Exactly solvable pieces for the spin-1/2 Heisenberg model on the J₁–J₂ triangular lattice, J = (1, 1/4)

Spins 1/2 sit on the infinite J₁–J₂ triangular lattice. Its 2D cell has one site (A), and A(1,0) is A shifted by (1,0) cells. Each cell's six bonds form two symmetry classes:
class 1, J₁ = 1: A–A(1,0), A–A(0,1), A–A(1,−1) (first neighbours, making a connected net)
class 2, J₂ = 1/4: A–A(1,1), A–A(2,−1), A–A(1,−2) (second neighbours, making separate nets)
H = Σ J Sᵢ·Sⱼ counts each bond once, with ħ = 1. Bound the ground-state energy per site, e.

Decimal bounds are rounded outwards (lower ones down, upper ones up). Gaps and percentages come from the printed numbers.

Let cₖ be the mean of ⟨S·S⟩ over class k. The classes have 3 and 3 bonds per site, so e = 3c₁ + (3/4)c₂. An operator inequality on a small piece, averaged over its symmetry copies, constrains c₁ and c₂ in any state. Minimizing e under such constraints gives a lower bound. A piece's sites are numbered as listed, and a sum of spins shares its letter with its quantum number.

Single bonds allow −3/4 ≤ c₁, c₂ ≤ 1/4, so e ≥ −45/16, with the optimum c = (−3/4, −3/4).

Stars.
(a) On the six-arm star {A, A(1,0), A(−1,0), A(0,1), A(0,−1), A(1,−1), A(−1,1)}, K = S₂+…+S₇ and T = S₁+K give S₁·K = (1/2)T(T+1) − (1/2)K(K+1) − 3/8, with minimum −2 at (K, T) = (3, 5/2) (next −3/2 at (2, 3/2), then −1 at (1, 1/2)). Its six bonds of class 1 give 6c₁ ≥ −2, which the last optimum's −9/2 violates.
(b) On the twelve-arm star {A, A(1,0), A(−1,0), A(0,1), A(0,−1), A(1,1), A(1,−1), A(−1,1), A(−1,−1), A(2,−1), A(−2,1), A(1,−2), A(−1,2)}, K = S₂+…+S₁₃ and T = S₁+K give S₁·K = (1/2)T(T+1) − (1/2)K(K+1) − 3/8, with minimum −7/2 at (K, T) = (6, 11/2) (next −3 at (5, 9/2), then −5/2 at (4, 7/2)). Its six class-1 and six class-2 bonds give 6c₁ + 6c₂ ≥ −7/2, which the last optimum's −9 violates.
By (a) and (b), e = (3/8)(6c₁) + (1/8)(6c₁ + 6c₂) ≥ −3/4 − 7/16 = −19/16, now at c = (−1/3, −1/4).

Simplices.
(c) On the triangle {A, A(1,0), A(0,−1)}, T = S₁+S₂+S₃ gives S₁·S₂ + S₁·S₃ + S₂·S₃ = (1/2)T(T+1) − 9/8, with minimum −3/4 at T = 1/2 (next 3/4 at 3/2). Its bonds 1–2, 1–3 (class 1) and 2–3 (class 2) give 2c₁ + c₂ ≥ −3/4, which the last optimum's −11/12 violates.
(d) The triangle {A, A(1,0), A(0,1)} has the levels of (c). Its three bonds of class 1 give 3c₁ ≥ −3/4, which the last optimum's −1 violates.
By (c) and (d), e = (3/4)(2c₁ + c₂) + (1/2)(3c₁) ≥ −9/16 − 3/8 = −15/16, now at c = (−1/4, −1/4).

Complete multipartite pieces.
(e) On the triangular bipyramid {A, A(0,1), A(−1,1), A(1,0), A(−1,0)}, K = S₄+S₅ and T = S₁+S₂+S₃+K give S₁·S₂ + S₁·S₃ + S₁·K + S₂·S₃ + S₂·K + S₃·K = (1/2)T(T+1) − (1/2)K(K+1) − 9/8, with minimum −7/4 at (K, T) = (1, 1/2) (next −3/4 at (0, 1/2), then −1/4 at (1, 3/2)). Its bonds 1–2, 1–3, 1–4, 1–5, 2–3, 2–4, 3–5 (class 1) and 2–5, 3–4 (class 2) give 7c₁ + 2c₂ ≥ −7/4, which the last optimum's −9/4 violates.
By (d) and (e), e = (1/8)(3c₁) + (3/8)(7c₁ + 2c₂) ≥ −3/32 − 21/32 = −3/4, now at c = (−1/4, 0).

Pieces with weighted inner bonds.
(f) On the 7-site piece {A, A(1,0), A(−1,0), A(0,1), A(0,−1), A(1,−1), A(−1,1)}, K = S₂+S₃, L = S₄+S₅, M = S₆+S₇, N = K+L+M and T = S₁+N give 4S₁·N + K·L + K·M + L·M = 2T(T+1) − (3/2)N(N+1) − (1/2)M(M+1) − (1/2)L(L+1) − (1/2)K(K+1) − 3/2, with minimum −6 at (K, L, M, N, T) = (1, 1, 1, 1, 1/2) and (1, 1, 1, 2, 3/2) (next −5). Its twelve class-1 and six class-2 bonds, counted with their weights, give 30c₁ + 6c₂ ≥ −6, which the last optimum's −15/2 violates.
The new optimum also rests on a piece of an earlier kind.
(g) On the complete multipartite graph of 1 + 2 + 2 + 2 sites {A, A(1,0), A(−1,0), A(0,1), A(0,−1), A(1,−1), A(−1,1)}, K = S₂+S₃, L = S₄+S₅, M = S₆+S₇ and T = S₁+K+L+M give S₁·K + S₁·L + S₁·M + K·L + K·M + L·M = (1/2)T(T+1) − (1/2)M(M+1) − (1/2)L(L+1) − (1/2)K(K+1) − 3/8, with minimum −3 at (K, L, M, T) = (1, 1, 1, 1/2) (next −2 at (0, 1, 1, 1/2)), up to swapping like groups of sites. Its twelve class-1 and six class-2 bonds give 12c₁ + 6c₂ ≥ −3, which the last optimum's −3 just meets.
By (g) and (f), e = (1/24)(12c₁ + 6c₂) + (1/12)(30c₁ + 6c₂) ≥ −1/8 − 1/2 = −5/8, now at c = (−1/6, −1/6).

Trial states give upper bounds.
Put A up, reversing with each step along the second axis. Then 2 of 3 and 2 of 3 bonds are antiparallel, so c = (−1/12, −1/12) and e ≤ −5/16 = −0.3125.
On each antiparallel bond of class 1, with i up and j down, now apply exp(−2iθ SˣᵢSʸⱼ), and write s = sin θ, u = cos θ. These gates commute, and a partner of spin S shortens a site's mean spin by u^(2S). Summing 2S over a site's partners gives m = 4. With g = uᵐ⁻¹, a gated bond's ⟨S·S⟩ is multiplied by gᵢgⱼ + s(gᵢ + gⱼ), and any other's by u^(2S) for each partner that its ends don't share:
  c₁ = (1/12)u⁴ − (1/6)u⁶ − (1/3)su³
  c₂ = (1/12)u⁴ − (1/6)u⁸
At s = 0.29, c ≈ (−0.14288, −0.04738) and e ≤ −0.4641.
Or isolate the tetrahedron {A, A(1,0), A(0,1), A(1,−1)}, repeated by (2,−2) and (1,1). Rotation-averaged ground states make all other bonds vanish. On {A, A(1,0), A(0,1), A(1,−1)}, K = S₃+S₄ and T = S₁+S₂+K give S₁·S₂ + S₁·K + S₂·K + (1/4)S₃·S₄ = (1/2)T(T+1) − (3/8)K(K+1) − 15/16, with minimum −27/16 at (K, T) = (1, 0). So e ≤ (−27/16)/4 = −27/64 < −0.4218.

Each row keeps the pieces above it, except in the last column. Gaps run from the exact fractions above to the −0.4641 of the gated state, relative to its magnitude.
pieces added | inequalities kept for these pieces (the strongest for each left side) | e ≥ | gap | e ≥ from these and single bonds
single bonds | 4 | −2.8125 | 506% | −2.8125
stars | 7 | −1.1875 | 156% | −1.1875
simplices | 5 | −0.9375 | 102% | −0.9375
complete multipartite pieces | 10 | −0.7500 | 62% | −0.7768
pieces with weighted inner bonds | 158 | −0.6250 | 35% | −0.6307
The last column also rests on:
  38c₁ + 12c₂ ≥ −17/2, from weights 6 (1–2), 3 (1–3, 1–4, 1–5, 1–6, 1–7, 1–8, 2–3, 2–4, 2–5, 2–6, 2–7, 2–8) and 2 (3–4, 3–5, 6–7, 6–8) on the 8-site piece {A, A(1,0), A(0,1), A(1,1), A(−1,1), A(1,−1), A(0,−1), A(2,−1)}
  for complete multipartite pieces, e = (3/28)(−c₂) + (3/7)(7c₁ + 2c₂) ≥ −3/112 − 3/4 = −87/112
  for pieces with weighted inner bonds, e = (5/88)(30c₁ + 6c₂) + (3/88)(38c₁ + 12c₂) ≥ −15/44 − 51/176 = −111/176
Of the inequalities kept in all rows together, 172 aren't printed above, as no bound in the table needs them.

So −0.6250 ≤ e ≤ −0.4641. The gated state leaves slack 1.0012 in (g) and 1.4293 in (f). Multiplied by 1/24 and 1/12, that is 26% and 74% of the gap of 0.1609. With e ≤ −0.4641, single bonds and the lettered inequalities force −0.250 ≤ c₁ ≤ −0.059; c₂ ≥ −0.382.